A local average in the hard-core lattice gas on the Union Jack lattice with two types of bond

The infinite Union Jack lattice has sites A and B in each cell (x,y). With a bare letter meaning cell 0, the bonds of type 1 are the translates of A–B, A–B(−1,0), A–B(0,−1) and A–B(−1,−1); those of type 2 are the translates of A–A(1,0) and A–A(0,1). Each site holds n = 0 or 1 particles. The Boltzmann weight has a factor (1 − nᵢnⱼ) for each bond of type 1, (1/2)^(nᵢnⱼ) for each bond of type 2 and (1/4)^nᵢ for each site. Bound ⟨nᵢ⟩ on site A, averaged over the lattice's symmetries, in any periodic Gibbs state.

Bounds are rounded outwards (lower ones down, upper ones up), and the gaps between them come from the printed numbers.

Averaging over lattice symmetries keeps a state Gibbs. In a Gibbs state any finite set of free sites has Boltzmann probabilities given its boundary (the Dobrushin–Lanford–Ruelle equations), but the boundary's distribution is unknown. So any quantity's average lies between its least and greatest conditional mean, and terms that average to zero by symmetry may be added to it first. The tables give these conditional means, with one boundary state for each distinct row of means, and in each ⟨X⟩ is the wanted average. Boundary states that break an exclusion, or leave the free sites no allowed state, cannot occur and are left out.

Let site 0 = A be free, with the boundary 1 = B, 2 = B(−1,0), 3 = B(0,−1), 4 = B(−1,−1), 5 = A(1,0), 6 = A(−1,0), 7 = A(0,1), 8 = A(0,−1). Take X = n₀ and Y = (n₅ + n₆ + n₇ + n₈)/4. By symmetry ⟨X⟩ = ⟨Y⟩.
boundary | odds 0:1 | X | Y | X − (X − Y) | X − (2/13)(X − Y)
00000000 | 4:1 | 1/5 | 0 | 0 | 11/65
00000001 | 8:1 | 1/9 | 1/4 | 0.250 | 0.132
00000011 | 16:1 | 1/17 | 1/2 | 0.500 | 0.127
00000111 | 32:1 | 1/33 | 3/4 | 0.750 | 0.141
00001111 | 64:1 | 1/65 | 1 | 1.000 | 0.167
00010000 | 1:0 | 0 | 0 | 0 | 0
00010010 | 1:0 | 0 | 1/4 | 0.250 | 0.038
00011010 | 1:0 | 0 | 1/2 | 0.500 | 0.077
X − (X − Y) is least at 00000000 and 00010000, so ⟨X⟩ ≥ 0. X − (2/13)(X − Y) is greatest at 00000000, so ⟨X⟩ ≤ 11/65.

Let sites 0 = B(−1,−1) and 1 = A be free, with the boundary 2 = A(−1,−1), 3 = A(0,−1), 4 = A(−1,0), 5 = B, 6 = B(−1,0), 7 = B(0,−1), 8 = A(1,0), 9 = A(0,1). Take X = n₁, Y = n₂, V = (n₃ + n₄)/2 and W = (n₈ + n₉)/2. By symmetry ⟨Y⟩ = ⟨V⟩ and ⟨X⟩ = ⟨W⟩.
boundary | odds 00:01:10 | X | Y | V | W | X − (X − W) | X − (1/32)(Y − V) − (2/19)(X − W)
00000000 | 4:1:1 | 1/6 | 0 | 0 | 0 | 0 | 0.149
00000001 | 8:1:2 | 1/11 | 0 | 0 | 1/2 | 0.500 | 0.134
00000011 | 16:1:4 | 1/21 | 0 | 0 | 1 | 1.000 | 0.148
00000100 | 4:0:1 | 0 | 0 | 0 | 0 | 0 | 0
00000101 | 4:0:1 | 0 | 0 | 0 | 1/2 | 0.500 | 0.053
00100000 | 8:1:0 | 1/9 | 0 | 1/2 | 0 | 0 | 0.115
00100001 | 16:1:0 | 1/17 | 0 | 1/2 | 1/2 | 0.500 | 0.121
00100011 | 32:1:0 | 1/33 | 0 | 1/2 | 1 | 1.000 | 0.148
00100100 | 1:0:0 | 0 | 0 | 1/2 | 0 | 0 | 0.016
00100101 | 1:0:0 | 0 | 0 | 1/2 | 1/2 | 0.500 | 0.068
01100000 | 16:1:0 | 1/17 | 0 | 1 | 0 | 0 | 0.084
01100001 | 32:1:0 | 1/33 | 0 | 1 | 1/2 | 0.500 | 0.111
01100011 | 64:1:0 | 1/65 | 0 | 1 | 1 | 1.000 | 0.1503
01110000 | 1:0:0 | 0 | 0 | 1 | 0 | 0 | 0.031
10000000 | 4:1:0 | 1/5 | 1 | 0 | 0 | 0 | 0.148
10000001 | 8:1:0 | 1/9 | 1 | 0 | 1/2 | 0.500 | 0.121
10000011 | 16:1:0 | 1/17 | 1 | 0 | 1 | 1.000 | 0.127
10000100 | 1:0:0 | 0 | 1 | 0 | 0 | 0 | −0.031
10000101 | 1:0:0 | 0 | 1 | 0 | 1/2 | 0.500 | 0.021
10100000 | 8:1:0 | 1/9 | 1 | 1/2 | 0 | 0 | 0.084
10100001 | 16:1:0 | 1/17 | 1 | 1/2 | 1/2 | 0.500 | 0.090
10100011 | 32:1:0 | 1/33 | 1 | 1/2 | 1 | 1.000 | 0.117
10100100 | 1:0:0 | 0 | 1 | 1/2 | 0 | 0 | −0.016
10100101 | 1:0:0 | 0 | 1 | 1/2 | 1/2 | 0.500 | 0.037
11100000 | 16:1:0 | 1/17 | 1 | 1 | 0 | 0 | 0.053
11100001 | 32:1:0 | 1/33 | 1 | 1 | 1/2 | 0.500 | 0.080
11100011 | 64:1:0 | 1/65 | 1 | 1 | 1 | 1.000 | 0.119
11110000 | 1:0:0 | 0 | 1 | 1 | 0 | 0 | 0
X − (X − W) is least at 00000000, 00000100 and ten other rows, so ⟨X⟩ ≥ 0. X − (1/32)(Y − V) − (2/19)(X − W) is greatest at 01100011, so ⟨X⟩ ≤ 0.1503.

Using every such identity gives a linear program for the boundary states' probabilities. Each row below adds one set of free sites, which replaces any that it contains. Gaps are relative to |⟨nᵢ⟩|, which is 0.0925 at the last row's midpoint.
region added | unknowns | ⟨nᵢ⟩ ≥ | ⟨nᵢ⟩ ≤ | gap | time
each single site | 20 | 0.046 | 0.145 | 107% | 0.01 s
B(−1,−1), A | 42 | 0.0896 | 0.0955 | 6.4% | 0.02 s
A, A(0,1) | 144 | 0.0900 | 0.0932 | 3.5% | 0.05 s
B(−1,−1), A, B | 139 | 0.0908 | 0.0930 | 2.4% | 0.04 s
B(−1,−1), B(−1,0), A | 201 | 0.0908 | 0.0929 | 2.3% | 0.1 s
B(−1,−1), B(0,−1), B(−1,0), A | 194 | 0.0908 | 0.0929 | 2.3% | 0.07 s
B(−1,−1), B(0,−1), B(−1,0), A, B | 153 | 0.0908 | 0.0929 | 2.3% | 0.05 s
B(−1,−1), B(−1,0), A, B, B(−1,1), A(0,1) | 261 | 0.09208 | 0.09281 | 0.79% | 0.2 s
B(−1,−1), B(0,−1), B(−1,0), A, B, B(−1,1), A(0,1) | 640 | 0.09211 | 0.09281 | 0.76% | 2 s
B(−1,−1), B(0,−1), B(−1,0), A, B, B(−1,1), A(0,1), B(0,1) | 288 | 0.09211 | 0.09281 | 0.76% | 0.4 s

In row 8, the range is [0.0000, 0.1344] from one region and its own symmetries alone, [0.0861, 0.0967] with identities between single sites and [0.0920, 0.0929] with those between pairs. Using translations as the only lattice symmetry gives [0.0914, 0.0936]. With the weight (1/2)^(nᵢnⱼ) changed to w^(nᵢnⱼ), row 8 gives [0.0745, 0.0842] at w = 1/5, [0.0849, 0.0863] at w = 1/3, [0.1003, 0.1009] at w = 2/3 and [0.1079, 0.1085] at w = 4/5, though ill-conditioning widens the range at w = 1/5.